Spin- and valley-polarized electrons in graphene's n = 1 Landau level at ν = 1/2 with Thomas–Fermi repulsion: bounds in the thermodynamic limit

Spin- and valley-polarized electrons are restricted to graphene's n = 1 Landau level of the infinite plane, at filling ν = 1/2. In units of the magnetic length ℓ and e²/ℓ, the potential's Fourier transform is 2πf(q)/q with f = q/(1 + q), the level's form factor is F(q) exp(−q²/4) with F = 1 − (1/4) q², and a uniform background cancels the q = 0 term. Bound e, the least energy per particle of a translation-invariant state.

Bounds are rounded outwards (lower ones down, upper ones up). Gaps come from the printed numbers.

A full level has the exchange energy −X, with X = ½∫ f F² exp(−q²/2) dq ≈ 0.13535 (rounded up), and uniform Hartree–Fock has e₀ = −νX ≈ −0.0677. Fourier components b_G of the local filling add Σ b_G² U(G)/(2ν), where U is the direct minus the exchange potential. These periodic states (the crystals are triangular), averaged over translations, bound e from above. Each shows its first shells with |b_G| > 0.002, with U at the unrounded G, and r collects the other shells and the rounding.
Stripes of wave number 1.65, G ≈ 1.65, 4.95, 8.25: e₀ + 1·[2·0.318²·(−0.153) + 2·0.106²·(−0.009) + 2·0.064²·(−0.002) + r] ≤ −0.098, with r ≈ −6×10⁻⁷.
Electron crystal, G ≈ 1.90, 3.30, 5.04: e₀ + 1·[6·0.199²·(−0.143) + 6·0.043²·(−0.041) + 12·0.005²·(−0.009) + r] ≤ −0.1021, with r ≈ −4×10⁻⁵.
Two-electron bubbles, G ≈ 1.35, 2.33, 2.69: e₀ + 1·[6·0.173²·(−0.134) + 6·0.045²·(−0.107) + 6·0.068²·(−0.076) + r] ≤ −0.096, with r ≈ −0.001.
Three-electron bubbles, G ≈ 1.10, 1.90, 2.20: e₀ + 1·[6·0.169²·(−0.078) + 6·0.053²·(−0.143) + 6·0.066²·(−0.119) + r] ≤ −0.087, with r ≈ −0.0009.

The pair projector on relative angular momentum m has the Fourier transform 4π L_m(q²) exp(−q²/2), with Laguerre's L_m. A positive-definite interaction costs at least its Hartree energy less its self-energy, which for that projector is ν − (−1)^m per particle. Pairs with even m don't occur, so their energies can be changed freely, and the others can be lowered. So add any pair energies w_m with w_m ≤ 0 for odd m and P(q) = f F² + 2q Σ w_m L_m(q²) ≥ 0 for q ≥ 0. Then e ≥ −X − (1/2) Σ_even w_m + (3/2) Σ_odd w_m.
With w₀, …, w₈ = −0.0185, 0, 0.0042, 0, 0.0077, 0, −0.003, −0.0013, 0.0001, Σ w_m L_m(x) = −0.0108 − 0.0129 x − 0.0191 x²/2! + 0.0691 x³/3! − 0.0758 x⁴/4! + 0.0397 x⁵/5! − 0.0093 x⁶/6! + 0.0005 x⁷/7! + 0.0001 x⁸/8!, at x = q². An exact root count shows P ≥ 0, with local minima of 0.0012 at q ≈ 1.88, 0.0023 at q ≈ 2.43 and 15 at q ≈ 4.88. So e ≥ −0.13535 + (−1/2)·(−0.0095) + (3/2)·(−0.0013) ≥ −0.1326.

The table gives the best such bound, with w_m to six places, as more m are used, so its rows are separate certificates that can beat the more coarsely rounded working above. It also describes the dual optimum (uncertified): the rings where P = 0, which carry all its structure factor, and its pairs per particle in each channel, which would be 1 without correlations.
m ≤ | e ≥ | gap | first rings, q | pairs, m = 1, 3, … | time
0 | −0.1354 | 97% | – | – | 80 ms
2 | −0.1354 | 97% | – | – | 0.2 s
4 | −0.1354 | 97% | – | – | 0.4 s
6 | −0.1354 | 97% | – | – | 0.4 s
8 | −0.1323 | 88% | 1.88, 2.43, 4.93 | 0.08, 2.33, 0.82, 0 | 0.2 s
12 | −0.1322 | 88% | 1.87, 2.41, 4.83 | 0.08, 2.32, 0.80, 0 | 0.4 s
20 | −0.1322 | 88% | 1.87, 2.40, 4.82 | 0.08, 2.32, 0.79, 0 | 0.5 s
32 | −0.1321 | 87% | 1.86, 2.36, 4.80 | 0.08, 2.33, 0.75, 0.02 | 1 s
So −0.1321 ≤ e ≤ −0.1021, with the lower bound from the row m ≤ 32, whose own certificate isn't printed. Gaps are shares of e₀ − (−0.1021) = 0.0344, and include the trial state's error.

Other fillings, with m ≤ 20:
ν | e ≥ | e ≤ | best state tried
1/6 | −0.0639 | −0.0619 | electron crystal
1/4 | −0.0883 | −0.0813 | electron crystal
1/3 | −0.1082 | −0.0927 | electron crystal
2/5 | −0.1200 | −0.0978 | electron crystal